The one-dimensional soft-Coulomb model of [He–H–He]⁺

Four electrons on a continuous line repel by w(r) = 1/√(r² + 1), in atomic units. Fixed nuclei of charges 2, 1 and 2 at x = −3, 0 and 3 attract each with v(x) = −2/√((x + 3)² + 1) − 1/√(x² + 1) − 2/√((x − 3)² + 1). E is the lowest singlet. Nuclear repulsion is not included.

Bounds, including those on v and orbital energies, are rounded outwards (lower ones down, upper ones up). Gaps come from the printed numbers.

Cutting the line at ±10 with Neumann conditions can only lower E, and v ≥ −0.536 outside. With one, two, three or four electrons out there, their repulsion dropped and the rest bounded as below, the energy is at least −5.573 − 0.536 = −6.109, −4.198 − 2 × 0.536 = −5.270, −2.234 − 3 × 0.536 = −3.842 or −4 × 0.536 = −2.144. So a lower bound for |x| < 10 holds on the whole line, up to −6.109.

At the nuclei, v(0) = −2/√10 − 1 − 2/√10 = −2.265 and v(3) = −2/√37 − 1/√10 − 2 = −2.645. Inside the cuts, orbitals 1 to 6 have energies of at least −2.234, −2.174, −1.861, −1.455, −1.171, −0.911. Dropping w gives E ≥ −2 × 2.234 − 2 × 2.174 = −8.816.

A preliminary trial state gives E ≤ −6.6. Bazley's inequality w ≥ P[P(w + c)⁻¹P]⁻¹P − c holds for any projection P and shift c > 0. If P keeps the orbital products with energy under the cutoff −6.6 + 6c, all others stay at or above −6.6, and a finite matrix gives the bound. Projected singly, the pairs in the orbitals (1,1,2,2), even or odd under exchange, would trade means for harmonic means:
pair | number | ⟨w⟩ | 1/⟨1/(w + 0.02)⟩ − 0.02
(1,1) even | 1 | 0.469 | 0.332
(1,2) odd | 3 | 0.456 − 0.229 ≈ 0.227 | 0.205
(1,2) even | 1 | 0.456 + 0.229 ≈ 0.685 | 0.589
(2,2) even | 1 | 0.472 | 0.295
First order is about −8.816 + 0.469 + 3 × 0.227 + 0.685 + 0.472 ≈ −6.509. The cutoff −6.48 keeps 90 singlets and gives −6.620. The best trial state's main configurations in the first eight orbitals have these uncertified weights.
orbitals | energy | in that matrix's lowest state | in the best trial state
(1,1,2,2) | −2 × 2.234 − 2 × 2.174 = −8.816 | 0.9037 | 0.8984
(1,2,2,3) | −2.234 − 2 × 2.174 − 1.861 = −8.443 | 0.0272 | 0.0235
(1,1,2,4) | −2 × 2.234 − 2.174 − 1.455 = −8.097 | 0.0220 | 0.0216
(1,2,2,5) | −2.234 − 2 × 2.174 − 1.171 = −7.753 | 0.0159 | 0.0171
(1,1,2,6) | −2 × 2.234 − 2.174 − 0.911 = −7.553 | 0.0082 | 0.0100
(2,2,3,3) | −2 × 2.174 − 2 × 1.861 = −8.070 | 0.0063 | 0.0070
(1,2,3,4) | −2.234 − 2.174 − 1.861 − 1.455 = −7.724 | 0.0049 | 0.0058
all others | – | 0.0118 | 0.0166

Rayleigh–Ritz with walls at ±10 gives upper bounds, and gaps are relative to w's effect, 2.21.
c | cutoff | Neumann states | lower | upper | gap | time
0.02 | −6.48 | 90 | −6.620 | −6.600 | 0.90% | 0.11 s
0.15 | −5.7 | 235 | −6.6108 | −6.6028 | 0.36% | 0.19 s
0.3 | −4.8 | 579 | −6.6072 | −6.6037 | 0.16% | 0.42 s
0.5 | −3.6 | 1396 | −6.6055 | −6.6041 | 0.063% | 2.2 s
So −6.6055 ≤ E ≤ −6.6041. Removing electrons in turn (the least spin is lowest, by Lieb–Mattis) leaves [He–H–He]²⁺ in [−5.57182, −5.57135], costing 1.03228 to 1.03415, then [He–H–He]³⁺ in [−4.19757, −4.19756], costing 1.37378 to 1.37426, then [He–H–He]⁴⁺ in [−2.23356, −2.23355], costing 1.96400 to 1.96402.

Moving the three nuclei gives:
spacings | nuclear repulsion | that plus E
2, 2 | 4w(2) + 4w(4) = 2.7590 | [−4.7143, −4.7104]
2.5, 2.5 | 4w(2.5) + 4w(5) = 2.2700 | [−4.7211, −4.7177]
3, 3 | 4w(3) + 4w(6) = 1.92251 | [−4.6830, −4.6815]
3.5, 3.5 | 4w(3.5) + 4w(7) = 1.6646 | [−4.6408, −4.6345]
4.5, 4.5 | 4w(4.5) + 4w(9) = 1.3094 | [−4.5648, −4.5573]
So along this path the total has a local minimum between (2, 2) and (3, 3).